Raising a lower bound one three-body moment at a time: one C–H σ bond and one C–N σ bond of diaziridine with its C–H5 bond stretched to 2.00 Å

Diaziridine (CH₄N₂, SMILES C1NN1, with its heavy atoms numbered from the left), with its C–H5 bond stretched from 1.09 to 2.00 Å. Bond lengths in Å: C–N3 1.43. We keep 4 electrons in 4 localized RHF/def2-SVP orbitals, and freeze the other 20. Filled in the mean field: 1 = σ(C–N3), 2 = σ(C–H5). Empty: 3 = σ*(C–H5), 4 = σ*(C–N3).

Let a_p and b_p remove an up and a down electron from orbital p, and E_pq = a_p†a_q + b_p†b_q. Then H = Σ h_pq E_pq + ½ Σ (pq|rs) (E_pq E_rs − δ_qr E_ps) is defined by these rounded integrals, with h_pq = h_qp and (pq|rs) = (qp|rs) = (rs|pq). Any others are set to zero. That can drop small repulsion integrals. With that and the rounding, this H is only a model of the active space. Energies are in millihartree.
h11 = −2163, h22 = −1513, h33 = −1353, h44 = −1246, h12 = −59, h13 = −19, h14 = −67, h23 = −209, h24 = −45, h34 = −52
(11|11) = 730, (11|22) = 314, (11|33) = 365, (11|44) = 654, (22|22) = 470, (22|33) = 467, (22|44) = 332, (33|33) = 502, (33|44) = 388, (44|44) = 646
(12|12) = 10, (13|13) = 13, (14|14) = 166, (23|23) = 160, (24|24) = 14, (34|34) = 22
(11|12) = 6, (11|13) = −8, (11|14) = −43, (11|23) = 113, (11|24) = 28, (11|34) = 18, (22|12) = 12, (22|13) = 18, (22|14) = 60, (22|23) = −6, (22|24) = 2, (22|34) = 8, (33|12) = 12, (33|13) = 16, (33|14) = 73, (33|23) = 19, (33|24) = 3, (33|34) = 5, (44|12) = 5, (44|13) = −7, (44|14) = −16, (44|23) = 126, (44|24) = 19, (44|34) = 9
(12|13) = 10, (12|14) = 12, (12|23) = 10, (12|24) = 9, (12|34) = 12, (13|14) = 14, (13|23) = 2, (13|24) = 10, (13|34) = 13, (14|23) = 40, (14|24) = −6, (14|34) = −8, (23|24) = 5, (24|34) = 16

E₀ is the lowest energy of this finite-basis H for N↑ = 2 up and N↓ = 2 down electrons. Write u_p = a_p†a_p and d_p = b_p†b_p for the occupations. ⟨H⟩ is linear in the moments, the expectation values of normal-ordered products, which make up the reduced density matrices (RDMs). As H is real, we can take the state to be real, so that a product and its adjoint have the same moment. We also average every state over exchanging up and down, so that ⟨d1⟩ = ⟨u1⟩ and so on. Minimizing ⟨H⟩ over all values of the moments that meet a chosen set of necessary conditions is a semidefinite program, and gives a lower bound (the variational 2-RDM method, or bootstrap).

The N-representability conditions that we impose are:
- Sum rules: ⟨(N↑ − 2)X⟩ = ⟨(N↓ − 2)X⟩ = 0, where X is 1, a_p†a_q or b_p†b_q.
- Products of occupations have the moments of some probability distribution over determinants. Any other moment has the box bounds ±0.5.
- The square O†O has ⟨O†O⟩ ≥ 0 for every real combination O of the operators in a chosen basis, so that their moment matrix ⟨A†B⟩ is positive semidefinite. It has a block for each way of changing N↑ and N↓, up to exchanging them: a†a (with b†b and 1), a†b, aa, ba, a†a†, a†b†, a and a†. Complete blocks give the P (pair), Q (hole pair) and G (particle–hole) conditions.

This H is small enough to diagonalize, so we do that first. To make a trial state, we take the main kets of the exact lowest state, and optimize and round their amplitudes. This trial state, which we don't normalize, gives an upper bound. In its kets, pq creates the singlet pair a_p†b_q† + a_q†b_p†, and pp creates a_p†b_p†.
ψ = 200|11 22⟩ − 54|11 33⟩ − 18|22 44⟩ + 5|33 44⟩ + 3|11 23⟩ + 3|12 34⟩ − 2|11 34⟩ − 2|14 23⟩ − 2|22 34⟩ − |12 44⟩
Its energy is U ≈ −4976.859, and its correlation energy, counted from its first ket, is 61. The orbitals hold 1.98, 1.86, 0.14 and 0.02 electrons. By the gap we mean U minus the lower bound, and by a gain or loss a rise or fall of the lower bound.

Let T be a product that moves one or two electrons, and let Π project on a pattern of occupations of some spin orbitals that T leaves alone, its spectators. The Cauchy–Schwarz inequality gives |⟨ΠT⟩| ≤ √(⟨ΠT†T⟩⟨ΠTT†⟩), which is the condition from a 2×2 moment matrix. For T = a1†a2, say, T†T = u2(1 − u1) and TT† = u1(1 − u2). So the right side has the probabilities of the determinants that ΠT acts on and leads to, and our distribution gives both. With one spectator for a T that moves two electrons, or two for a T that moves one, the left sides for all the patterns share a single new three-body moment z: the average of T times the spectators' occupations. Each confines z to an interval, and if the intervals don't meet, the minimizer is ruled out.

We start with these operators in the basis:
Complete blocks: aa, ba, a†a†, a†b†
We also impose all these inequalities whose left sides have only one- and two-body moments: those with no spectator, and with one for a T that moves one electron, leaving out any whose ΠT vanishes on every determinant. The bound is then −5010.4.

At each step we add one three-body moment with its inequalities. A candidate's conflict is the highest lower end of its intervals minus the lowest upper end, which is never positive in a true state. We work it out for every new moment whose patterns can all occur. Where it is positive, we shortlist the moments with the largest conflicts, the best by a cheap score that uses ψ, and a few at random. We try each candidate by solving again, and keep the best. Those that we show or work through are picked afterwards: the winner, and a random sample of the others. Choices are made before rounding, and ties or very near ties are broken arbitrarily. Gains, losses and computed bounds follow from the rounded gaps, so a very small gain or loss shows as zero. Moments, matrix entries, weights and other diagnostics are each rounded from unrounded values, so they can disagree in the last digits, or show as zero when small. Numbers are computed in floating point unless they are called proved. Proved bounds are rounded outwards, and the windows between them come from the printed numbers, as do percentages. By the minimizer we mean the optimal moments, taken near their analytic centre if they aren't unique.

Step 1. The gap is 33.5. We try 15 candidates, and show 9.
The off-diagonal moments that lower the minimizer's energy most, relative to ψ, are ⟨a1†b1†b4a4⟩ = −0.16 (−0.09 in ψ; coefficient 332 in ⟨H⟩, counting every term with this moment), ⟨a1†b2†b3a4⟩ = −0.15 (−0.02 in ψ; coefficient 160 in ⟨H⟩), ⟨a1†a2†a4a3⟩ = 0.15 (0.01 in ψ; coefficient −120 in ⟨H⟩) and ⟨a2†a3⟩ = 0.0130 (0.0101 in ψ; coefficient −836 in ⟨H⟩).
The minimizer's likeliest determinants, leaving out mirror images, have these probabilities (and in ψ): u1u2d1d2 0.93 (0.92), u1u3d1d3 0.043 (0.067), u3u4d3d4 0.025 (0.0006), u2u4d2d4 0.0009 (0.0075).
(a) Take T = a1†a2†a4a3 and z = ⟨d2T⟩. The minimizer has ⟨T⟩ = 0.153 (0.01 in ψ; coefficient −120 in ⟨H⟩).
For d2 = 1, |z| ≤ √(0.00018 × 0.93) = 0.013.
For d2 = 0, |⟨T⟩ − z| ≤ √(0.025 × 0.00018) = 0.002, so 0.151 ≤ z ≤ 0.155.
The conflict is 0.138, and adding z gains 8.6.
(b) Take T = a2†b2†b3a3 and z = ⟨u1T⟩. The minimizer has ⟨T⟩ = −0.253 (−0.2511 in ψ; coefficient 320 in ⟨H⟩).
For u1 = 1, |z| ≤ √(0.0435 × 0.930) = 0.201.
For u1 = 0, |⟨T⟩ − z| ≤ √(0.025 × 0.00093) = 0.005, so −0.258 ≤ z ≤ −0.248.
The conflict is 0.047, and adding z gains 8.2.
Other candidates:
T | spectators | conflict | gain
a1†a2 | u3, d4 | 0.00075 | 0.1
a1†a2†a4a3 | d3 | 0.14 | 8.6
a1†a2†a4a3 | d4 | 0.14 | 11.8
a1†b1†b4a4 | u3 | 0.094 | 10.6
a1†b2†b3a4 | u2 | 0.14 | 8.7
a1†b2†b3a4 | d1 | 0.14 | 12.2
a1†b2†b3a4 | d4 | 0.14 | 12.2
We keep T = a1†b2†b3a4 with spectator d1.

Step 2. The gap is 21.32. We try 15 candidates, and show 9.
(a) Take T = a1†b2†b3a4 and z = ⟨u3T⟩. The minimizer has ⟨T⟩ = −0.063 (−0.02 in ψ; coefficient 160 in ⟨H⟩).
For u3 = 1, |z| ≤ √(0.017 × 0.00056) = 0.003.
For u3 = 0, |⟨T⟩ − z| ≤ √(0.00056 × 0.92) = 0.023, so −0.086 ≤ z ≤ −0.040.
The conflict is 0.037, and adding z gains 0.49.
(b) Take T = a2†b4†b3a4 and z = ⟨u3T⟩. The minimizer has ⟨T⟩ = −0.00034 (0.00000 in ψ; coefficient 64 in ⟨H⟩).
For u3 = 1, |z| ≤ √(0.0036 × 0) = 0.00000.
For u3 = 0, |⟨T⟩ − z| ≤ √(0 × 0.000047) = 0.00000, so −0.00034 ≤ z ≤ −0.00034.
The conflict is 0.00034, and adding z gains 0.00.
Other candidates:
T | spectators | conflict | gain
a1†a2†a4a3 | d1 | 0.068 | 3.60
a1†a2†a4a3 | d2 | 0.11 | 4.51
a1†a2†a4a3 | d3 | 0.11 | 4.50
a1†a2†a4a3 | d4 | 0.068 | 3.61
a1†b1†b4a4 | u2 | 0.048 | 2.39
a1†b2†b4a3 | u4 | 0.063 | 1.23
a1†b2†b4a3 | d1 | 0.063 | 1.24
We keep T = a1†a2†a4a3 with spectator d2.

Step 3. The gap is 16.81. We try 15 candidates, and show 10.
Off the diagonal, the energy is lowered most by ⟨a1†b1†b4a4⟩ = −0.118 (−0.089 in ψ; coefficient 332 in ⟨H⟩), ⟨a1†a2†a4a3⟩ = 0.08 (0.01 in ψ; coefficient −120 in ⟨H⟩), ⟨a1†b2†b3a4⟩ = −0.054 (−0.024 in ψ; coefficient 160 in ⟨H⟩) and ⟨d3a1†a4⟩ = −0.016 (0.000 in ψ; coefficient 292 in ⟨H⟩).
(a) Take T = a1†a4 and z = ⟨d1d3T⟩. The minimizer has ⟨T⟩ = −0.0001 (−0.0005 in ψ; coefficient −268 in ⟨H⟩), ⟨d1T⟩ = −0.0001 (−0.00048 in ψ; coefficient −172 in ⟨H⟩) and ⟨d3T⟩ = −0.0155 (0.000 in ψ; coefficient 292 in ⟨H⟩).
For d1 = 1 and d3 = 1, |z| ≤ √(0.00278 × 0.0733) = 0.0143.
For d1 = 1 and d3 = 0, |⟨d1T⟩ − z| ≤ √(0.0000374 × 0.91) = 0.0058, so −0.0059 ≤ z ≤ 0.0057.
For d1 = 0 and d3 = 1, |⟨d3T⟩ − z| ≤ √(0.0079 × 0.00106) = 0.0029, so −0.0184 ≤ z ≤ −0.0126.
For d1 = 0 and d3 = 0, |⟨T⟩ − ⟨d1T⟩ − ⟨d3T⟩ + z| ≤ √(0.0067 × 0.00176) = 0.0034, so −0.0189 ≤ z ≤ −0.0121.
The conflict is 0.0067, and adding z gains 0.01.
(b) Take T = a1†a2†a4a3 and z = ⟨d4T⟩. The minimizer has ⟨T⟩ = 0.077 (0.01 in ψ; coefficient −120 in ⟨H⟩).
For d4 = 1, |z| ≤ √(0.0078 × 0.000037) = 0.001.
For d4 = 0, |⟨T⟩ − z| ≤ √(0.00109 × 0.91) = 0.031, so 0.046 ≤ z ≤ 0.108.
The conflict is 0.045, and adding z gains 1.01.
Other candidates:
T | spectators | conflict | gain
a3†a4 | u2, d2 | 0.00023 | 0.00
a3†a4 | d2, d3 | 0.00067 | 0.04
a1†b1†b4a4 | u3 | 0.016 | 1.11
a1†b2†b4a3 | u4 | 0.031 | 0.32
a1†b2†b4a3 | d1 | 0.036 | 0.39
a1†b2†b4a3 | d3 | 0.036 | 0.39
a1†b3†b2a4 | d1 | 0.017 | 1.61
a1†b3†b2a4 | d4 | 0.017 | 1.61
We keep T = a1†b3†b2a4 with spectator d1.

Step 4. The gap is 15.20. We try 15 candidates, and show 8.
The minimizer's likeliest determinants, leaving out mirror images, have these probabilities (and in ψ): u1u2d1d2 0.91 (0.92), u1u3d1d3 0.069 (0.067), u2u4d3d4 0.0057 (0.0000), u1u3d3d4 0.0017 (0.0000), u1u3d2d4 0.0014 (0.0006), u3u4d3d4 0.0013 (0.0006), u1u2d3d4 0.0007 (0.0001).
(a) Take T = a1†a3†a4a2 and z = ⟨d1T⟩. The minimizer has ⟨T⟩ = 0.0228 (−0.008 in ψ; coefficient −112 in ⟨H⟩).
For d1 = 1, |z| ≤ √(0.00140 × 0.0694) = 0.0099.
For d1 = 0, |⟨T⟩ − z| ≤ √(0.0064 × 0.00307) = 0.0044, so 0.0184 ≤ z ≤ 0.0272.
The conflict is 0.0085, and adding z gains 0.70.
(b) Take T = a1†b1†b4a4 and z = ⟨u2T⟩. The minimizer has ⟨T⟩ = −0.1134 (−0.089 in ψ; coefficient 332 in ⟨H⟩).
For u2 = 1, |z| ≤ √(0.006360 × 0.910) = 0.0761.
For u2 = 0, |⟨T⟩ − z| ≤ √(0.00706 × 0.0694) = 0.0221, so −0.1355 ≤ z ≤ −0.0913.
The conflict is 0.0152, and adding z gains 1.35.
Other candidates:
T | spectators | conflict | gain
a1†a2 | u4, d4 | 0.0048 | 0.03
a1†a3†a4a2 | d4 | 0.0085 | 0.70
a1†b1†b4a4 | u3 | 0.015 | 1.35
a1†b2†b3a3 | u4 | 0.0015 | 0.00
a1†b2†b4a3 | d1 | 0.036 | 0.43
a1†b2†b4a3 | d3 | 0.036 | 0.43
We keep T = a1†b1†b4a4 with spectator u2.

Step 5. The gap is 13.85. We try 16 candidates, and show 10.
Off the diagonal, the energy is lowered most by ⟨a1†a2†a4a3⟩ = 0.07 (0.01 in ψ; coefficient −120 in ⟨H⟩), ⟨a1†b1†b4a4⟩ = −0.106 (−0.089 in ψ; coefficient 332 in ⟨H⟩), ⟨a1†b2†b3a4⟩ = −0.055 (−0.024 in ψ; coefficient 160 in ⟨H⟩) and ⟨a2†b2†b3a3⟩ = −0.267 (−0.251 in ψ; coefficient 320 in ⟨H⟩).
(a) Take T = a1†a2†a4a3 and z = ⟨d1T⟩. The minimizer has ⟨T⟩ = 0.0654 (0.01 in ψ; coefficient −120 in ⟨H⟩).
For d1 = 1, |z| ≤ √(0.002865 × 0.906) = 0.0509.
For d1 = 0, |⟨T⟩ − z| ≤ √(0.0042 × 0.00072) = 0.0017, so 0.0637 ≤ z ≤ 0.0671.
The conflict is 0.0128, and adding z gains 0.14.
(b) Take T = a1†a3†a4a2 and z = ⟨d1T⟩. The minimizer has ⟨T⟩ = 0.0266 (−0.008 in ψ; coefficient −112 in ⟨H⟩).
For d1 = 1, |z| ≤ √(0.00100 × 0.0737) = 0.0086.
For d1 = 0, |⟨T⟩ − z| ≤ √(0.0087 × 0.00315) = 0.0052, so 0.0214 ≤ z ≤ 0.0318.
The conflict is 0.0128, and adding z gains 1.11.
Other candidates:
T | spectators | conflict | gain
a1†a3†a4a2 | d4 | 0.013 | 1.11
a1†b1†b3a2 | d4 | 0.00046 | 0.01
a1†b1†b3a3 | u4 | 0.013 | 0.06
a1†b1†b4a3 | u4 | 0.020 | 0.24
a1†b2†b4a4 | d1 | 0.019 | 0.18
a1†b2†b4a4 | d3 | 0.019 | 0.18
a1†b3†b4a2 | d1 | 0.012 | 0.17
a2†b3†b4a3 | d2 | 0.0023 | 0.08
We keep T = a1†a3†a4a2 with spectator d1.

Step 6. The gap is 12.74. We try 15 candidates, and show 10.
(a) Take T = a1†b1†b4a3 and z = ⟨u2T⟩. The minimizer has ⟨T⟩ = −0.022 (−0.009 in ψ; coefficient 56 in ⟨H⟩).
For u2 = 1, |z| ≤ √(0 × 0.91) = 0.000.
For u2 = 0, |⟨T⟩ − z| ≤ √(0.0043 × 0.000012) = 0.000, so −0.022 ≤ z ≤ −0.022.
The conflict is 0.022, and adding z gains 0.29.
(b) Take T = a1†b2†b4a3 and z = ⟨u2T⟩. The minimizer has ⟨T⟩ = −0.0226 (−0.014 in ψ; coefficient 40 in ⟨H⟩).
For u2 = 1, |z| ≤ √(0.0000614 × 0.91) = 0.0075.
For u2 = 0, |⟨T⟩ − z| ≤ √(0.00050 × 0.000073) = 0.0002, so −0.0228 ≤ z ≤ −0.0224.
The conflict is 0.0149, and adding z gains 0.19.
Other candidates:
T | spectators | conflict | gain
a1†a2 | u3, d2 | 0.0024 | 0.07
a1†a2†a4a3 | d4 | 0.016 | 0.18
a3†a4 | u2, d3 | 0.00041 | 0.01
a1†b1†b3a3 | u2 | 0.014 | 0.06
a1†b1†b3a3 | u4 | 0.014 | 0.06
a1†b2†b4a3 | d1 | 0.015 | 0.21
a1†b2†b4a3 | d3 | 0.015 | 0.21
a1†b2†b4a4 | d1 | 0.021 | 0.22
We keep T = a1†b1†b4a3 with spectator u2.

Step 7. The gap is 12.45. We try 15 candidates, and show 7.
Off the diagonal, the energy is lowered most by ⟨a1†a2†a4a3⟩ = 0.06 (0.01 in ψ; coefficient −120 in ⟨H⟩), ⟨a1†b2†b3a4⟩ = −0.06 (−0.02 in ψ; coefficient 160 in ⟨H⟩), ⟨a2†b2†b3a3⟩ = −0.264 (−0.251 in ψ; coefficient 320 in ⟨H⟩) and ⟨a2†a3⟩ = 0.015 (0.010 in ψ; coefficient −836 in ⟨H⟩).
The minimizer's likeliest determinants, leaving out mirror images, have these probabilities (and in ψ): u1u2d1d2 0.91 (0.92), u1u3d1d3 0.073 (0.067), u2u4d2d4 0.0046 (0.0075), u2u4d3d4 0.0033 (0.0000), u1u3d2d4 0.0020 (0.0006), u1u3d3d4 0.0018 (0.0000), u1u2d3d4 0.0008 (0.0001).
(a) Take T = a1†b2†b4a3 and z = ⟨d1T⟩. The minimizer has ⟨T⟩ = −0.023 (−0.014 in ψ; coefficient 40 in ⟨H⟩).
For d1 = 1, |z| ≤ √(0 × 0.91) = 0.000.
For d1 = 0, |⟨T⟩ − z| ≤ √(0.00056 × 0) = 0.000, so −0.023 ≤ z ≤ −0.023.
The conflict is 0.023, and adding z gains 0.28.
(b) Take T = a1†b3†b4a2 and z = ⟨d1T⟩. The minimizer has ⟨T⟩ = −0.0131 (−0.005 in ψ; coefficient 48 in ⟨H⟩).
For d1 = 1, |z| ≤ √(0 × 0.073) = 0.0000.
For d1 = 0, |⟨T⟩ − z| ≤ √(0.0046 × 0) = 0.0000, so −0.0131 ≤ z ≤ −0.0131.
The conflict is 0.0131, and adding z gains 0.14.
Other candidates:
T | spectators | conflict | gain
a1†a2†a4a3 | d1 | 0.013 | 0.12
a1†a2†a4a3 | d4 | 0.012 | 0.09
a1†b2†b4a4 | d3 | 0.018 | 0.16
a2†b2†b4a4 | u1 | 0.011 | 0.02
a2†b2†b4a4 | u3 | 0.011 | 0.02
We keep T = a1†b2†b4a3 with spectator d1.

With 7 three-body moments, the bound is −4989.03 and the gap is 12.17. We stop here, because our limited search finds no candidate that gains much, though a wider one might. This is what each of the earlier moments is now worth:
T | spectators | gain when added | loss if removed now
a1†b2†b3a4 | d1 | 12.2 | 4.07
a1†a2†a4a3 | d2 | 4.51 | 3.60
a1†b3†b2a4 | d1 | 1.61 | 1.69
a1†b1†b4a4 | u2 | 1.35 | 1.71
a1†a3†a4a2 | d1 | 1.11 | 1.19
a1†b1†b4a3 | u2 | 0.29 | 0.36
Adding all the 233 other such moments whose patterns can all occur would leave a gap of 11.05.
For comparison, complete P, Q and G conditions with our distribution over determinants but none of these inequalities would leave a gap of 1.404. Adding the T1 and T2 conditions as well, ⟨O†O + OO†⟩ ≥ 0 for every cubic O, would leave 0.278.

The sum-of-squares certificate for the conditions that we chose, rounded to rational numbers and verified in exact arithmetic, proves E₀ ≥ −4989.03.

With the trial state, we have proved −4989.03 ≤ E₀ ≤ −4976.85, a window of 12.18, or 20% of ψ's correlation energy. Our earlier diagonalization gave E₀ ≈ −4977.14, so the lower bound is off by 11.89 and the upper by 0.29.